Delsarte–Yudin and Cohn–Woo three-point bounds for 24 particles on the sphere S² with the Yukawa repulsion exp(−2r)/r

N = 24 classical particles lie on the unit sphere in ℝ³, and r is the chord between two. The energy E sums exp(−2r)/r over all 276 pairs, and E₀ is its minimum.

Bounds are rounded outwards (lower ones down, upper ones up). The percentages that pairs and triples leave or close come from the printed bounds, and shares of the slack are rounded so that they add up.

Write exp(−2r)/r as f(t), with t = x·y = 1 − r²/2. The zonal polynomials of S² are P₁ = t, P₂ = (3t² − 1)/2, P₃ = (5t³ − 3t)/2, P₄ = (35t⁴ − 30t² + 3)/8, P₅ = (63t⁵ − 70t³ + 15t)/8, P₆ = (231t⁶ − 315t⁴ + 105t² − 5)/16, … By the addition theorem, each structure factor S_k = 1 + (1/12) Σ_pairs P_k(t) is a sum of squares. For h = Σ c_k P_k,
E = 288 c₀ − 12 h(1) + Σ_pairs (f − h) + 12 Σ_(k≥1) c_k S_k,
so E₀ ≥ 288 c₀ − 12 h(1) if h ≤ f and c₁, c₂, … ≥ 0.

Where should h touch f? The uniform moments are ⟨t^j⟩ = 0, 1/3, 0, 1/5, 0, 1/7, 0, 1/9, … If S₁ to S_m vanished, a particle's 23 partners would have Σ t^j = 24⟨t^j⟩ − 1 = −1, 7, −1, 19/5, −1, 17/7, −1, 5/3, … up to j = m. Rule m, the Gauss or Radau quadrature for these sums, puts w partners at each root t of a polynomial. As f's derivatives are nonnegative, its Hermite interpolant there is an h ≤ f. Each has c_k ≥ 0, and proves E₀ ≥ 12 Σ w f. The last column is the rule's own 1 + Σ w P_(m+1)(t), which no real configuration can make negative. All entries are calculated from the unrounded t and w.
m | polynomial | t (w) | f(t) | lower bound | S_(m+1)
1 | 23t + 1 | −1/23 (23) | 0.03850 | 10.6 | −10
2 | (t + 1)(11t − 3) | −1 (5.71), 3/11 (17.29) | 0.009158, 0.07432 | 16.0 | −11
3 | 10t² + t − 3 | −3/5 (11.36), 1/2 (11.64) | 0.01562, 0.1353 | 21.02 | −7.0
4 | (t + 1)(15t² − 4t − 3) | −1 (2.5), −1/3 (11.57), 3/5 (8.93) | 0.009158, 0.02337, 0.1869 | 23.54 | −6.7
5 | 25t³ + 5t² − 13t − 1 | −0.792 (6.14), −0.076 (9.94), 0.668 (6.91) | 0.01197, 0.03629, 0.2405 | 25.170 | −4.2
6 | (t + 1)(35t³ − 5t² − 15t + 1) | −1 (1.33), −0.621 (7.07), 0.066 (8.64), 0.698 (5.95) | 0.009158, 0.01515, 0.04754, 0.2721 | 25.797 | −2.8
7 | 70t⁴ + 35t³ − 45t² − 15t + 3 | −0.891 (3.3), −0.465 (6.62), 0.146 (7.55), 0.710 (5.52) | 0.01052, 0.01905, 0.05601, 0.2866 | 25.999 | 0.88
At m = 8, the rule has a root outside (−1, 1). Rule 7 has S₉ = 7.4, S₁₀ = 0.36, S₁₁ = −2.2, S₁₂ = 1.2, S₁₃ = −0.013. Imposing S_k ≥ 0 up to k = 24 gives 26.0379.

For an explicit h of degree 5, round the nodes to −0.8, −0.8, −0.1, −0.1, 0.7, 0.7 (doubled where h is tangent). Calculated unrounded and shown to 4 decimals, f's divided differences are
order 0: 0.0119, 0.0119, 0.0347, 0.0347, 0.2742, 0.2742
order 1: 0.0158, 0.0327, 0.0626, 0.2994, 1.1651
order 2: 0.0241, 0.0428, 0.296, 1.0821
order 3: 0.0267, 0.1688, 0.9826
order 4: 0.0948, 0.5425
order 5: 0.2985
h = 0.0119 + 0.0158(t + 0.8) + 0.0241(t + 0.8)² + 0.0267(t + 0.8)²(t + 0.1) + 0.0948(t + 0.8)²(t + 0.1)² + 0.2985(t + 0.8)²(t + 0.1)²(t − 0.7)
= 0.0409 + 0.0611t + 0.0017t² + 0.1107t³ + 0.4231t⁴ + 0.2985t⁵
= 0.1261 + 0.2555 P₁ + 0.2429 P₂ + 0.177 P₃ + 0.0967 P₄ + 0.0379 P₅.
Here f − h = (t + 0.8)²(t + 0.1)²(t − 0.7)² f⁽⁶⁾(ξ)/720 ≥ 0, h(1) = 0.936 and E₀ ≥ 25.0.

Could real particles follow rule 7? Call its shells A, B, C, D. The polynomials ℓ_a = Σ ℓ_ak P_k that are 1 on shell a and 0 on the others are 0.1163 − 0.432 P₁ + 0.3686 P₂ − 0.5656 P₃, 0.3397 − 0.1935 P₁ + 0.0765 P₂ + 1.3084 P₃, 0.2211 − 0.1432 P₁ − 1.2044 P₂ − 1.1193 P₃, 0.3229 + 0.7687 P₁ + 0.7594 P₂ + 0.3765 P₃. Sums of their products would be uniform averages, so a pair in shell c, at t, would carry 24 Σ ℓ_ak ℓ_bk P_k(t)/n_k − ℓ_a(1)δ_bc − ℓ_b(1)δ_ac triangles with the other sides a and b, where n_k = 1, 3, 5, 7 counts harmonics. The table uses the unrounded t and ℓ, and takes each triangle on one of its sides.
ab on c | Gram determinant | count
AA on A | −2.796 | −0.003
AB on A | −1.542 | 0.01
AC on A | −0.378 | 0.013
AD on A | 0.036 | 2.284
BB on A | −0.611 | −0.012
BC on A | 0.089 | 3.468
BD on A | 0.074 | 3.157
CC on A | 0.126 | 3.982
CD on A | −0.504 | 0.089
DD on A | −1.702 | −0.007
BB on B | 0.151 | 2.182
BC on B | 0.609 | 1.783
BD on B | 0.37 | 1.663
CC on B | 0.722 | 1.789
CD on B | 0.162 | 2.25
DD on B | −0.694 | 0.035
CC on C | 0.943 | 1.523
CD on C | 0.483 | 1.717
DD on C | 0.117 | 1.793
DD on D | 0.203 | 2.033
The count is negative for AA on A, BB on A and DD on A. The count is positive, although a negative determinant forbids the triangle, for AB on A, AC on A, CD on A and DD on B.

For three distinct particles x, y, z let u = x·y, v = x·z, p = y·z − uv and q = (1 − u²)(1 − v²). The zonal polynomials of the azimuths about x become Q₀ = 1, Q₁ = p, Q₂ = 2p² − q, Q₃ = 4p³ − 3pq, Q₄ = 8p⁴ − 8p²q + q², Q₅ = 16p⁵ − 20p³q + 5pq², … Averaged over triples, M_k[i, j] = 22⟨u^i v^j Q_k⟩ + ⟨u^(i+j) (1 − u²)^k⟩ is positive semidefinite, by the same addition theorem, and the Gram determinant requires q ≥ p². A semidefinite program adds this up to total degree D, and interval arithmetic verifies its bound.
D | moments | nearest shells t (w) with w > 0.06, uncertified | lower bound | seconds
14 | 146 | …, −0.62 (2.7), −0.42 (4.2), 0.06 (4.7), 0.26 (3.3), 0.71 (5.4) | 26.0381 | 4.7
16 | 203 | …, 0.05 (3.8), 0.22 (3.6), 0.39 (0.4), 0.71 (4.6), 0.74 (0.8) | 26.0494 | 18

The best of 1000 numerical descents has, numerically, the point group O and the same distances around every particle, with t from −0.963 to 0.742. Its verified energy gives 26.0494 ≤ E₀ ≤ 26.1264. Pairs alone leave 0.34% of the upper bound. Triples close 0.2% of that at D = 14 and 13.0% at D = 16, leaving 0.29%.

At D = 16 the gain over pairs (uncertified) falls to 94% without q ≥ p², 88% without M₀, 24% without M₁, 40% without M₂, 23% without M₃ and 92% without M₄. It stays above 95% without M₅. These tests don't cover the other constraints. S₁ to S₁₀ are 0, 0.00014, 0, 0.00016, 0, 0.0010, 0, 1.7, 5.7, 0.29 in the relaxed optimum (where 0 means under 10⁻⁴) and 0, 0, 0, 0.0052, 0, 0.025, 0, 2.4, 4.2, 0.77 in the trial. On the trial, the certificate's slack comes from penalized triangles (70%), the S_k (10%), M₅ (6%) and smaller terms (14%). No pair's slack can exceed the gap, so interval bounds on it show that a ground state has every r ≥ 0.39.